Contact forces on a line: energy bounds for ABCD with masses 1 : 4 : 1 : 2

Particles on a continuous line, at zero total momentum, have H = Σpᵢ²/2mᵢ − Σgᵢⱼ δ(xᵢ − xⱼ), with ħ = 1, masses m_A = 1, m_B = 4, m_C = 1 and m_D = 2, and couplings g_AB = 1, g_AC = 3, g_AD = 2, g_BC = 3, g_BD = 1 and g_CD = 2. Bound the bottom E of the spectrum of ABCD, and test its stability.

Bounds given as decimals are rounded outwards (lower ones down, upper ones up), and decimal values of ε down. Percentages come from the printed numbers.

Pairs. If the kinetic energy is shared out as Σaᵢⱼpᵢⱼ², with pᵢⱼ conjugate to xᵢ − xⱼ, each attractive pair contributes at least −g²/4a. With μ the reduced mass, the naive a = 1/(6μ) drops the pairs' overall motion, and Hall and Post's a = (mᵢ + mⱼ)/(2μΣm) does not. Their optimized version also mixes spectators' momenta into each pᵢⱼ (particles are numbered alphabetically). Percentages are gaps to the best upper bound, relative to its size.
The attractive pairs AB, AC, AD, BC, BD and CD get a = (5/24, 1/3, 1/4, 5/24, 1/8, 1/4) and E ≥ −6/5 − 27/4 − 4 − 54/5 − 2 − 4 = −115/4 (89%), or a = (25/64, 1/4, 9/32, 25/64, 9/32, 9/32) and E ≥ −16/25 − 9 − 32/9 − 144/25 − 8/9 − 32/9 = −117/5 (54%). With p₁₂ = (p₁ − p₂)/2 − (13/62)p₃ − (11/62)p₄, p₁₃ = (p₁ − p₃)/2 − (9/70)p₂ − (1/14)p₄, p₁₄ = (p₁ − p₄)/2 − (2/17)p₂ − (3/34)p₃, p₂₃ = (p₂ − p₃)/2 + (1/11)p₁ + (3/22)p₄, p₂₄ = (p₂ − p₄)/2 + (3/46)p₁ + (7/46)p₃ and p₃₄ = (p₃ − p₄)/2 − (1/58)p₁ + (1/58)p₂, the shares can be a = (0.1695, 0.5419, 0.3649, 0.4363, 0.1516, 0.3471), rounded down, and E ≥ −18.06 (19%).

Orderings. Cut space into the orderings of the particles, and split each contact's g into shares y and y′ for the two orderings that meet there. In one ordering, give the particles numbers u that step up by y from left to right. Completing the squares |∂ᵢΨ + 2mᵢuᵢΨ|², with Σmu shifted to 0, absorbs those shares and leaves the energy ε = −2[Σmu² − (Σmu)²/Σm], so E ≥ min ε. One choice is y = g/2. Another is Barta's, 2mᵢuᵢ = −∂ᵢ ln ψ for ψ = exp(−Σκᵢⱼ|xᵢ − xⱼ|) with κ = μg, and then ε is ψ's local energy. Mirror images are counted together.
Here κ = 4/5 (AB), 3/2 (AC), 4/3 (AD), 12/5 (BC), 4/3 (BD) and 4/3 (CD).
ordering | ε for y = g/2 | 2mu from ψ | its ε
ABCD | −21 | −109/30, −44/15, 77/30, 4 | −14.97
ABDC | −5 | −109/30, −44/15, 4/3, 157/30 | −21.82
ACBD | −327/16 | −109/30, −67/30, 28/15, 4 | −13.53
ACDB | −255/16 | −109/30, −67/30, 4/3, 68/15 | −12.11
ADBC | −39/4 | −109/30, −4/3, −4/15, 157/30 | −20.75
ADCB | −29 | −109/30, −4/3, 13/30, 68/15 | −9.71
BACD | −423/16 | −68/15, −61/30, 77/30, 4 | −11.93
BADC | −13 | −68/15, −61/30, 4/3, 157/30 | −18.78
BCAD | −759/16 | −68/15, −13/30, 29/30, 4 | −7.13
BDAC | −255/16 | −68/15, −4/3, 19/30, 157/30 | −16.91
CABD | −143/16 | −157/30, −19/30, 28/15, 4 | −18.33
CBAD | −13 | −157/30, 4/15, 29/30, 4 | −18.17
Halving is limited by BCAD, where u = (0, 3/2, 3, 4) and E ≥ −2[173/4 − (25/2)²/8] = −759/16 (211%). Barta's choice is limited by ABDC, and gives E ≥ −21.82 (43%).

Best shares. Maximizing min ε, with y + y′ ≥ g at each contact, is a convex problem, whose solution is rounded here. The last column compares its multipliers with the orderings' probabilities in the best one-term trial state, each rounded so that they add up to 1.
ordering | y | ε | probability
ABCD | 1.22, 1.57, 0.08 | −15.47 | 0.094 / 0.093
ABDC | 1.18, 0.61, 1.92 | −15.43 | 0.101 / 0.085
ACBD | 0.9, 1.43, 0.69 | −15.44 | 0.104 / 0.103
ACDB | 1.04, 1.44, 0.31 | −15.43 | 0.079 / 0.086
ADBC | 1.31, 0.39, 2.12 | −15.35 | 0.120 / 0.103
ADCB | 1.45, 0.56, 0.88 | −15.50 | 0.078 / 0.094
BACD | −0.22, 2.1, 0.15 | −15.47 | 0.055 / 0.065
BADC | −0.18, 1.23, 1.85 | −15.49 | 0.063 / 0.059
BCAD | 0.82, 0.9, 0.55 | −15.35 | 0.058 / 0.079
BDAC | 0.29, 0.77, 1.96 | −15.40 | 0.069 / 0.066
CABD | 2.1, 0.51, 0.71 | −15.44 | 0.088 / 0.080
CBAD | 2.18, 0.49, 0.69 | −15.45 | 0.091 / 0.087
So E ≥ −15.50, and with six decimals in y, E ≥ −15.43 (1.3%, 0.07 s).

Upper bounds. The state exp(−Σ c × gap between neighbours) is continuous if each rate c depends only on the two groups that the gap separates, and an ordering then has weight Π1/c, as does its mirror image.
Barta's ψ has c = 109/30 (A|BCD), 68/15 (B|ACD), 157/30 (C|ABD), 4 (D|ABC), 197/30 (AB|CD), 88/15 (AC|BD) and 149/30 (AD|BC), and the weighted mean of its unrounded ε gives E ≤ −14.87. Rates (3.7, 5.3, 4.8, 4.4, 6.7, 6, 5.5) give −15.12, and a sum of six such terms gives −15.23 (4.7 s).

Result. The same method bounds the fragments, whose energies are the break-up thresholds. For the whole cluster, −15.43 ≤ E ≤ −15.23. The thresholds obey E(ABC) ≥ −7.94, E(BCD) ≥ −7.31, E(ACD) ≥ −6.57 and E(BC) + E(AD) ≥ −4.94, and the rest are no lower than the last, so ABCD is stable by at least 7.2.